Replacing the long-range repulsion in a 12-dot piece of the triangular lattice by a short-range lower bound

The dots, with one orbital each, lie on a triangular grid:

   1
 2   3   4
   5   6   7   8
     9  10  11
  12

The 21 nearest-neighbour bonds are 1–2–3–4, 5–6–7–8, 9–10–11, 1–3, 2–5, 3–5, 3–6, 4–6, 4–7, 5–9, 6–9, 6–10, 7–10, 7–11, 8–11 and 9–12. The Hamiltonian is H = −t Σ hᵢⱼ + U Σ nᵢ↑nᵢ↓ + Σ Vᵢⱼnᵢnⱼ, where hᵢⱼ = Σσ (c†ᵢσ cⱼσ + h.c.) hops along a bond. Here t = 1 and U = 4, so energies are in units of t. The last sum has each pair of dots once. At r spacings apart, Vᵢⱼ is 2/r rounded to 0.01.

E₀ is the lowest energy of this finite extended Hubbard model with four electrons. How much of the repulsion can a short-range model keep, while staying below it as an operator?

Bounds are rounded outwards (lower ones down, upper ones up), and the uniform repulsion W is rounded down. Errors come from the printed numbers.

Up to one-body terms the repulsion is ½Σᵢⱼ Vᵢⱼnᵢnⱼ, with Vᵢᵢ = U. Some of its rows are:
dot 1: 4.00, 2.00, 2.00, 1.15, 1.15, 1.00, 0.76, 0.58, 0.76, 0.67, 0.55, 0.58
dot 2: 2.00, 4.00, 2.00, 1.00, 2.00, 1.15, 0.76, 0.55, 1.00, 0.76, 0.58, 0.76
dot 3: 2.00, 2.00, 4.00, 2.00, 2.00, 2.00, 1.15, 0.76, 1.15, 1.00, 0.76, 0.76
dot 4: 1.15, 1.00, 2.00, 4.00, 1.15, 2.00, 2.00, 1.15, 1.00, 1.15, 1.00, 0.67
dot 5: 1.15, 2.00, 2.00, 1.15, 4.00, 2.00, 1.00, 0.67, 2.00, 1.15, 0.76, 1.15
dot 6: 1.00, 1.15, 2.00, 2.00, 2.00, 4.00, 2.00, 1.00, 2.00, 2.00, 1.15, 1.00

Put xᵢ = nᵢ − ρᵢ, with ρ = (0.38, 0.46, 0.44, 0.13, 0.35, 0.33, 0.44, 0.38, 0.23, 0.35, 0.46, 0.05) rounded from the symmetry-averaged density of H's numerical ground state and adjusted so that Σxᵢ = 0; all eigenvalues below are on such neutral vectors. If V − W is positive semidefinite on them, dropping ½x·(V − W)x can only lower the energy. This is Onsager's argument, and it leaves the repulsion W and a one-body potential. The simpler model's ground state, tried in the full H, also gives an upper bound. A uniform on-site W can be as large as V's least eigenvalue, 1.191, whose charge pattern is (0.15, −0.12, −0.40, 0.23, 0.36, 0.16, −0.40, 0.15, −0.52, 0.36, −0.12, 0.14). With W = 1.19, the dropped term's mean in H's numerical ground state is spread over V's eigenvectors as follows.

eigenvalue v | ⟨x²⟩ along it | ½(v − 1.19)⟨x²⟩
1.191 | 0.3230 | 0.0002
1.278 | 0.3701 | 0.016
1.496 | 0.3871 | 0.059
1.538 | 0.2313 | 0.040
1.864 | 0.4004 | 0.135
1.949 | 0.3231 | 0.123
2.630 | 0.3041 | 0.219
2.919 | 0.1653 | 0.143
3.816 | 0.1957 | 0.257
4.993 | 0.1464 | 0.278
6.550 | 0.0966 | 0.259

A small semidefinite program then chooses, for each of two ranges, a W that is positive semidefinite on neutral vectors and makes that mean nearly least, and V − W ⪰ 0 is checked exactly after rounding. The table has one entry of each symmetry class where some W isn't 0.

dot or pair | V | W on-site | W up to one bond
1 | 4.00 | 1.85 | 2.98
2 | 4.00 | 1.57 | 2.77
3 | 4.00 | 1.13 | 2.53
4 | 4.00 | 1.64 | 2.22
5 | 4.00 | 0.94 | 2.23
6 | 4.00 | 1.32 | 2.50
9 | 4.00 | 0.66 | 2.70
12 | 4.00 | 2.68 | 3.03
1–2 | 2.00 | 0 | 1.00
1–3 | 2.00 | 0 | 0.89
2–3 | 2.00 | 0 | 0.81
2–5 | 2.00 | 0 | 0.63
3–4 | 2.00 | 0 | 0.59
3–5 | 2.00 | 0 | 0.57
3–6 | 2.00 | 0 | 0.65
4–6 | 2.00 | 0 | 0.68
5–6 | 2.00 | 0 | 0.61
5–9 | 2.00 | 0 | 0.71
6–9 | 2.00 | 0 | 0.64
9–12 | 2.00 | 0 | 1.07

Each interacting model's energy is certified by Cholesky factorization in every spin sector, in about 2.1 s. The best determinant found, which breaks spin symmetry with |n↑ − n↓| up to 0.08, gives −4.736, which is 0.276 above the last row's upper bound. Errors are measured from that bound, as shares of this correlation energy.

W | largest eigenvalue of V − W | dropped term's mean in H's state | Σ⟨nᵢ↑nᵢ↓⟩ in the simpler model | E₀ ≥ | E₀ ≤ | lower bound's error
none (Hartree) | 6.55 | 3.281 | 0.80 | −9.064 | −0.535 | 1468%
uniform on-site | 5.36 | 1.529 | 0.17 | −6.727 | −4.265 | 621%
on-site | 5.13 | 1.296 | 0.28 | −6.420 | −4.863 | 510%
up to one bond | 1.92 | 0.308 | 0.24 | −5.330 | −5.003 | 115%
all of V | 0.00 | 0.000 | 0.23 | −5.013 | −5.012 | –

Cutting V off in the fluctuations x, while keeping the one-body potential, isn't safe. Taking U alone or U and the bonds' Vᵢⱼ as W leaves least eigenvalues of −2.81 and −2.81 in V − W, and gives energies of about −2.524 and −4.769, both above E₀. The uniform model's lowest state is a triplet, while the full model's is a singlet.